Exact dimer ground states of a spin-(½, ½, 1) chain with one dimer and a lone spin per cell

Each cell n ∈ ℤ has spins aₙ, bₙ and cₙ of lengths ½, ½ and 1 (ħ = 1), in that order. With Tₙ = aₙ + bₙ,

H = D + λV, D = Σₙ 0.5 Tₙ², V = Σₙ [cₙ·Tₙ + 2 aₙ₊₁·Tₙ + 2 cₙ₊₁·Tₙ].

Singlets on these dimers have energy 0. Bracket the range −λ₋ ≤ λ ≤ λ₊ in which no state is lower.

Bounds are rounded outwards (lower ones down, upper ones up), but values after ≈ are rounded to the nearest. Percentages come from the printed bounds.

If C is a spin, or a sum of spins, outside a dimer of total spin T, and has length at most ℓ, then −r T²/2 ≤ C·T ≤ ℓ T²/2, with r = 1 for ℓ = ½ and ℓ + 1 otherwise, the triplet being the worst case. H ≥ 0 as long as each dimer's term in D pays for its terms in λV.

For λ > 0, the terms of V, grouped by dimer, obey (cₙ + aₙ₊₁ + cₙ₊₁)·Tₙ + (aₙ₊₁ + cₙ₊₁)·Tₙ ≥ −(7/2 + 5/2) Tₙ²/2, so λ₊ ≥ 1/6.

Any state with ⟨λV⟩ < 0 wins once |λ| > ⟨D⟩/|⟨V⟩|. Trial states that gained little or nothing are left out. As a product state that repeats every two cells, couple c₁ with a₁ to total spin ½, pointing up, so that ⟨a₁·c₁⟩ = −1, ⟨cᶻ₁⟩ = 2/3 and ⟨aᶻ₁⟩ = −1/6; likewise c₂ with b₁, pointing up; couple a₂ with b₂ to a singlet, so that ⟨a₂·b₂⟩ = −3/4. Per cell this has ⟨D⟩ = 7/18 and ⟨V⟩ = −5/3, so λ₊ ≤ 7/30 ≈ 0.2333. The best state of a finite run, with singlets and unpolarized lone spins elsewhere, gives λ₊ ≤ 0.2001 on a₁…c₂ (total spin 1), 0.1996 on a₁…b₃ (1) and 0.1945 on a₁…c₃ (1). Sharing each term among its copies in a cluster, equally or optimally, gives these lower bounds on λ₊:

best cluster tried of each length | equal shares | optimized | short of 0.1945 by | time
a₁…c₂ | 0.110 | 0.174 | 11% | 0.04 s
a₁…a₃ | 0.117 | 0.174 | 11% | 0.05 s
c₁…a₄ | 0.117 | 0.174 | 11% | 0.1 s
a₁…c₃ | 0.138 | 0.1866 | 4.1% | 0.3 s
a₁…a₄ | 0.1459 | 0.1866 | 4.1% | 1 s
a₁…b₄ | 0.109 | 0.1866 | 4.1% | 9 s

So 0.1866 ≤ λ₊ ≤ 0.1945. The lower bound comes from the row a₁…c₃, and the upper from the finite run a₁…c₃, by separate certificates that are not printed.

For λ < 0, the terms of −V, grouped by dimer, obey −(cₙ + aₙ₊₁ + cₙ₊₁)·Tₙ − (aₙ₊₁ + cₙ₊₁)·Tₙ ≥ −(5/2 + 3/2) Tₙ²/2, so λ₋ ≥ 1/4.

As a product state that repeats every cell, point a₁, b₁, c₁ up. Per cell this has ⟨D⟩ = 1 and ⟨V⟩ = 4, so λ₋ ≤ 1/4. So λ₋ = 1/4 exactly.